How much frustration a ferromagnet on a modulated simple cubic lattice survives, J = (J₁, −1, −0.25)

Spins 1/2 sit on an infinite simple cubic lattice with a periodic pattern of couplings. Its 3D cell has four sites (A1 to A4), and A2(1,0,0) is A2 shifted by (1,0,0) cells. Each cell's twelve bonds form three symmetry classes:
class 1, J₁ > 0: A1–A2, A1–A2(1,0,0), A3–A4, A3–A4(0,1,0) (making chains)
class 2, J₂ = −1: A1–A2(0,−1,0), A1–A2(1,−1,0), A3–A4(−1,0,0), A3–A4(−1,1,0) (making chains)
class 3, J₃ = −0.25: A1–A3(1,0,1), A1–A4, A2–A3, A2–A4(0,1,1) (making chains)
H = Σ J Sᵢ·Sⱼ counts each bond once, with ħ = 1. Bound J₁*, the largest J₁ at which the fully polarized state is a ground state.

Bounds are rounded outwards (lower ones down, upper ones up). Gaps and percentages come from the printed bounds.

Let p₁, p₂, p₃ average the singlet projector Π = 1/4 − S·S by class. A cell's energy exceeds the polarized state's by −4J₁p₁ + 4p₂ + p₃. Three spins obey aΠ₁₂ + bΠ₂₃ ≥ Π₁₃/(1/a + 1/b) for a, b > 0, like conductances in series. The path A1–A3(1,0,1)–A4(0,1,1)–A2 spans a class-1 bond. Sharing each ferromagnetic coupling among that path's symmetry copies gives 1 to its one class-2 bond and 1/8 to each of its two class-3 bonds. So J₁* ≥ 1/(1 + 2 × 8) = 1/17.

To test a magnon, tilt the spins by small angles proportional to u = 5, −5, 0, 1 on A1, A2, A3, A4, changing sign with each step along the second axis. A bond's Π is then proportional to (Δu)², and by class Σ(Δu)² is 2 × 1² + 2 × 10² = 202, 2 × 1² = 2 and 2 × 4² + 2 × 5² = 82. So J₁* ≤ (2 + 0.25 × 82)/202 = 45/404 < 0.112.

Each of these optimized states lies below the polarized one for J₁ over its entry, by interval arithmetic.
state | J₁* ≤
one magnon, with Bloch phases (0°, 164°, −82°) per cell | 0.110
16 unentangled spins, repeated by (2,0,0) (1,0,1) (0,2,0), with p₁ = 0.49 | 0.112
one 16-site cluster, repeated by (2,0,0) (1,0,1) (0,2,0), with p₁ = 0.51 | 0.110
one 16-site cluster joined by four 4-site gates, repeated by (2,0,0) (1,0,1) (0,2,0), with p₁ = 0.51 | 0.109
A search for compact bound states of two, three or four magnons found none that beats one magnon.

Spread the coefficients of −4J₁p₁ + 4p₂ + p₃ over a cluster to make an operator W, perhaps with added terms whose weights cancel over equivalent places. If W ≥ 0, then summing its symmetry copies shows that no state lies below the polarized one, so J₁* ≥ J₁. Here are six of 47 clusters tried with tuned weights, each the best trade-off of bound and simplicity in its size range, except IV, picked as a weaker contrast:
I, a square: A1, A4, A3(1,0,0), A2(1,0,0)
II, a square with four of its 16 neighbours: A1, A2, A3, A4, A1(−1,0,−1), A2(0,−1,−1), A3(1,0,1), A4(0,1,1)
III, a square with seven of its 16 neighbours: A1, A2, A3, A4, A1(−1,0,0), A2(0,−1,0), A3(0,−1,0), A4(−1,0,0), A1(0,1,0), A2(1,0,0), A3(1,0,0)
IV, a square with eight of its 16 neighbours: A1, A4, A3(1,−1,0), A2(1,−1,0), A1(0,−1,0), A2(1,0,0), A3(0,−1,0), A4(1,0,0), A1(1,0,0), A2(0,−1,0), A3(1,0,0), A4(0,−1,0)
V, a square with nine of its 16 neighbours: A1, A2, A3, A4, A1(−1,0,0), A2(0,−1,0), A3(0,−1,0), A4(−1,0,0), A1(0,1,0), A2(1,0,0), A3(1,0,0), A4(0,1,0), A1(−1,1,0)
VI, a class-1 bond with eight of its ten neighbours and four further sites: A1, A2, A1(−1,0,0), A2(1,0,0), A1(0,1,0), A2(0,−1,0), A3, A4, A3(1,0,1), A4(0,1,1), A3(0,−1,0), A4(0,1,0), A3(1,0,0), A4(−1,0,0)
The table has the best J₁ at which a search by Newton's method certified each, to 0.001, with the number of free weights in brackets.
cluster | sites | equal weights | tuned weights | added pair terms | added four-site terms | gap relative to 0.109 | seconds
I | 4 | 0.058 | none free | none free | none free | 47% | <0.1
II | 8 | 0.039 | 0.058 (1) | none free | none free | 47% | 0.7
III | 11 | 0.064 | 0.072 (14) | 0.077 (39) | not run | 29% | 24
IV | 12 | 0.046 | 0.060 (3) | 0.076 (5) | not run | 30% | 2
V | 13 | 0.058 | 0.074 (18) | 0.080 (59) | not run | 27% | 58
VI | 14 | 0.061 | 0.077 (10) | 0.080 (28) | not run | 27% | 30

At J₁ = 0.077, number the sites of VI from 1 to 14 and share out these weights evenly:
Π, class 1, total −0.308: −0.082 over 1–2; −0.122 over 1–4, 2–3; −0.032 over 7–8; −0.072 over 7–12, 8–11
Π, class 2, total 4: 1.307 over 1–6, 2–5; 0.586 over 3–6, 4–5; 1.227 over 7–14, 8–13; 0.578 over 9–10; 0.302 over 11–14, 12–13
Π, class 3, total 1: 0.379 over 1–8, 2–7; 0.279 over 1–9, 2–10; 0.206 over 3–14, 4–13; 0.136 over 5–12, 6–11
Interval Cholesky factorization proves W ≥ 0.00012 outside the polarized multiplet, where it vanishes, so J₁* ≥ 0.077.

The best lower bound is the table's entry for V with added pair terms, whose certificate isn't printed. So 0.080 ≤ J₁* ≤ 0.109. Cluster V closes 42% of the distance from 1/17 to 0.109.